A ground-state bootstrap for a spin-½ chain with YIY, XZ, ZX and X terms

Each site n ∈ ℤ has a spin ½, with Pauli matrices Xₙ, Yₙ, Zₙ, and

H = Σₙ [−YₙYₙ₊₂ − XₙZₙ₊₁ − ZₙXₙ₊₁ − Xₙ].

Without a trial state, bound ⟨YₙYₙ₊₂⟩ and the energy per site, e, in every translation-invariant ground state.

Bounds are rounded outwards (lower ones down, upper ones up). Widths and percentages come from the printed bounds.

A ground state is stationary and no local operator A can lower its energy, so ⟨[H, A]⟩ = 0 and ⟨A†[H, A]⟩ ≥ 0. Here

[H, Xₙ] = 2i(−Xₙ₋₁Yₙ − YₙXₙ₊₁ + Yₙ₋₂Zₙ + ZₙYₙ₊₂),
[H, Yₙ] = 2i(−Zₙ + Xₙ₋₁Xₙ − Zₙ₋₁Zₙ + XₙXₙ₊₁ − ZₙZₙ₊₁),
[H, Zₙ] = 2i(Yₙ + Zₙ₋₁Yₙ + YₙZₙ₊₁ − Yₙ₋₂Xₙ − XₙYₙ₊₂).

A semidefinite program over locally translation-invariant density matrices on four spins gives only ⟨YₙYₙ₊₂⟩ ≥ −1. Each line adds one equation, or the real part of one inequality, rescaled and with its strings translated to the origin. It was picked for its gain and brevity, from up to 12 violated ones tried at that step. Its value at the previous optimum and the program's new bound follow. Any last steps that gained almost nothing are left out.
- A = Y₁ − 2iX₁X₂: ⟨X₁ + 10X₁Z₂ − 4Y₁Y₂ + 10Z₁X₂ − 4X₁X₃ + 16Y₁Y₃⟩ ≥ 4 (was −16.00), and now ⟨YₙYₙ₊₂⟩ ≥ −0.340.
- A = 2X₁ + Z₂ + 2iY₁X₂: ⟨5X₁ + 5X₁Z₂ + 17Z₁X₂ − 8X₁X₃ + 18Y₁Y₃ − 4Y₁Y₄⟩ ≥ 8 (was 2.87), and now ⟨YₙYₙ₊₂⟩ ≥ −0.296.
- A = X₁Y₂ + 2iX₁Z₂: ⟨5X₁ − 4Z₁ + 11X₁Z₂ + Z₁X₂ + 18Y₁Y₃ − 4X₁Z₂X₃ − 4Y₁X₂Y₃ − 4Y₁Y₃X₄⟩ ≥ 4 (was −0.08), and now ⟨YₙYₙ₊₂⟩ ≥ −0.228.
- A = 2X₁ + iY₁X₂: ⟨X₁ + 5X₁Z₂ + 7Z₁X₂ − 4X₁X₃ + 10Y₁Y₃⟩ ≥ 4 (was 3.12), and now ⟨YₙYₙ₊₂⟩ ≥ −0.206.

Starting afresh from ⟨YₙYₙ₊₂⟩ ≤ 1:
- A = 2Y₁ + iZ₁: ⟨5X₁ − 8Z₁ + 9X₁Z₂ + 9Z₁X₂ + 2Y₁Y₃⟩ ≥ 4 (was 2.00), and now ⟨YₙYₙ₊₂⟩ ≤ 0.990.
- A = Y₁X₂: ⟨X₁ − Z₁X₂ + X₁X₂X₃ − Y₁Y₂X₃ + Y₁Y₂Z₃ − Z₁Z₂X₃ + Y₁Z₂Y₄⟩ = 0 (was −0.20), and now ⟨YₙYₙ₊₂⟩ ≤ 0.985.

Starting afresh from e ≤ 2.122:
- A = Y₁ + 2Y₂ − 2iX₁X₂: ⟨5X₁ + 22X₁Z₂ − 12Y₁Y₂ + 22Z₁X₂ − 12X₁X₃ + 16Y₁Y₃⟩ ≥ 12 (was −44.56), and now e ≤ 0.152.
- A = X₁Z₂ + 2Y₁Y₂ + Z₁X₂: ⟨5X₁ + 4Z₁ + 5X₁Z₂ + 2Y₁Y₂ + 5Z₁X₂ + 4X₁X₃ + 4Y₁Y₃ + 4Z₁Z₃ + 2Y₁Y₄⟩ ≥ 0 (was −4.86), and now e ≤ 0.052.
- A = Y₁Y₂ + iZ₁Y₂: ⟨4X₁ − 2Z₁ − 2X₁X₂ + 3X₁Z₂ + 5Z₁X₂ + 2Y₁Y₃ − 2X₁X₂Z₃ − 2X₁Z₂X₃⟩ ≥ 2 (was −1.89), and now e ≤ −0.097.

The state may be averaged over complex conjugation and over the Pauli strings that commute with H, which settles many equations. With the remaining ones that fit the window (for single strings A within it), and the inequalities of all A on k adjacent spins, the bounds are as follows. Widths are those of e, relative to the estimate |e| ≈ 1.98763 from the trial state below.

spins | k | equations | ⟨YₙYₙ₊₂⟩ | e | width / |e| | time
3 | 1 | 1 | −0.492 to 0.994 | −2.253 to 0.001 | 113% | 0.08 s
4 | 2 | 6 | −0.075 to 0.902 | −2.089 to −0.493 | 80% | 0.1 s
5 | 3 | 28 | 0.106 to 0.374 | −2.036 to −1.881 | 7.8% | 2 s
6 | 3 | 120 | 0.141 to 0.298 | −2.011 to −1.931 | 4.0% | 32 s

A matrix-product state of bond dimension 32 has ⟨YₙYₙ₊₂⟩ = 0.2039 and proves e ≤ −1.98763. On five spins:

conditions | ⟨YₙYₙ₊₂⟩
equations only | −0.868 to 0.839
equations, k = 1 | −0.254 to 0.839
equations, k = 2 | 0.050 to 0.728
equations, k = 3 | 0.106 to 0.374
e ≤ −1.98763 only | 0.125 to 0.506
equations, k = 3, e ≤ −1.98763 | 0.185 to 0.348

The interval from commutators, of width 0.268, is 1.4 times narrower than the one from the trial energy, of width 0.381. On five spins positivity alone gives e ≥ −2.036, and commutators add nothing to these digits. Without a trial state, the best bounds are 0.141 ≤ ⟨YₙYₙ₊₂⟩ ≤ 0.298 and −2.011 ≤ e ≤ −1.931. They come from the first table's row for six spins. The programs' certificates are not printed.